Densest packings on the triangles-in-kagome lattice that avoid given separations

The infinite triangles-in-kagome lattice has sites (2,0), (0,2), (2,2) of type A and (−1,−1), (2,−1), (1,1), (2,1), (−1,2), (1,2) of type B, repeated with periods (4,0) and (0,4), with metric R² = x² + xy + y². Each site has an occupation n = 0 or 1. Pairs fall into symmetry classes, and no two particles may form a pair of an excluded class.

class | R² | example | pairs per site
1 | 1 | (2,0) to (1,1), A–B | 4/3
1′ | 1 | (1,1) to (2,1), B–B | 2/3
2 | 3 | (2,0) to (1,2), A–B | 2/3
2′ | 3 | (2,−1) to (1,1), B–B | 2/3
3 | 4 | (2,0) to (0,2), A–A | 2/3
3′ | 4 | (3,−1) to (1,1), B–B | 2/3
4 | 7 | (2,0) to (−1,2), A–B | 4/3
4′ | 7 | (1,1) to (3,2), B–B | 4/3

Bound the greatest density θ of this hard-core gas, over all configurations, when the excluded classes are {1, 1′, 2, 2′, 3}, {1, 1′, 2, 2′, 3, 3′}, {1, 1′, 2, 2′, 3, 3′, 4} or {1, 1′, 2, 2′, 3, 3′, 4, 4′}.

An inequality that holds in every state of a small cluster can be averaged over all the cluster's symmetry images. That makes it a linear constraint on θ = ⟨n⟩ in any configuration, periodic or not. Below, a, b, c, … are the values on a cluster's sites, in order, and brackets give the classes of their pairs. In terms of the densities on each type of site, θ = (θ_A + 2θ_B)/3.

Excluding {1, 1′, 2, 2′, 3}.
On the pair a (1,1), b (2,1) [types BB; excluded], ⟨(1−a)(1−b)⟩ = 1 − 2θ_B ≥ 0. Hence θ ≤ 2/3.
On (2,0), (0,2) [types AA; excluded], ⟨(1−a)(1−b)⟩ = 1 − 2θ_A ≥ 0. With the constraints so far, θ ≤ 1/2.
On the 5-site cluster a (2,0), b (1,1), c (2,1), d (0,2), e (1,2) [types ABBAB; all pairs excluded], only one particle fits, so 1 − 2θ_A − 3θ_B ≥ 0. With the constraints so far, θ ≤ 2/9.
With particles only at (1,2), (3,2), with periods (4,0), (0,4) (9-site cell), θ = 2/9 is attained.

Excluding {1, 1′, 2, 2′, 3, 3′}.
On a (2,−1), b (3,−1), c (2,0), d (1,1), e (2,1) [types BBABB; all pairs excluded], only one particle fits, so 1 − θ_A − 4θ_B ≥ 0. With the constraints so far, θ ≤ 1/5.
On a (2,0), b (1,1), c (2,1), d (0,2), e (1,2), f (2,2) [types ABBABA; all pairs excluded], only one particle fits, so 1 − 3θ_A − 3θ_B ≥ 0. With the constraints so far, θ ≤ 5/27.
With particles only at (2,−1), (5,1), (−1,2), (2,2), (1,5), with periods (4,4), (−4,8) (27-site cell), θ = 5/27 is attained.

Excluding {1, 1′, 2, 2′, 3, 3′, 4}. The bound θ ≤ 5/27 still holds.
With particles only at (6,−4), (−3,−3), (1,−2), (−2,−1), (3,−1), (6,−1), (−3,2), (0,2), (3,2), (6,2), (−3,5), (2,5), (6,5), (−1,6), (3,7), with periods (12,0), (0,12) (81-site cell), θ = 5/27 is attained.

Excluding {1, 1′, 2, 2′, 3, 3′, 4, 4′}.
On a (4,−2), b (2,0), c (6,0), d (1,1), e (2,1), f (0,2), g (1,2), k (2,2), l (3,2), m (4,2), o (2,3), p (3,3), r (−2,4), s (2,4), t (0,6) [types AAABBABABABBAAA], add these lines, whose means follow the arrows:
  −(b + f + m + s) − 4k → −8θ_A
  −(d + p) − 4(e + g + l + o) → −18θ_B
  bo + es + fl + gm − (ad + cp + dr + pt) → 0, in a further class 5, with R² = 9
  ac + rt − (bm + fs) → 0, in a further class 6, with R² = 12
Over 208 allowed states the least sum is −4, so 2 − 4θ_A − 9θ_B ≥ 0. With the constraints so far, θ ≤ 7/45.
With particles only at (0,−2), (3,−1), (6,−1), (−6,1), (−3,1), (0,2), (3,2), (6,2), (−6,4), (−2,6), (1,6), with periods (12,−8), (4,8) (72-site cell), θ = 11/72, which is 1/360 short.

excluded classes | sites in the largest cluster that the bound uses | upper bound | packing's density | gap relative to that density
{1, 1′, 2, 2′, 3} | 5 | 2/9 | 2/9 | 0
{1, 1′, 2, 2′, 3, 3′} | 6 | 5/27 | 5/27 | 0
{1, 1′, 2, 2′, 3, 3′, 4} | 6 | 5/27 | 5/27 | 0
{1, 1′, 2, 2′, 3, 3′, 4, 4′} | 15 | 7/45 | 11/72 | 1.8%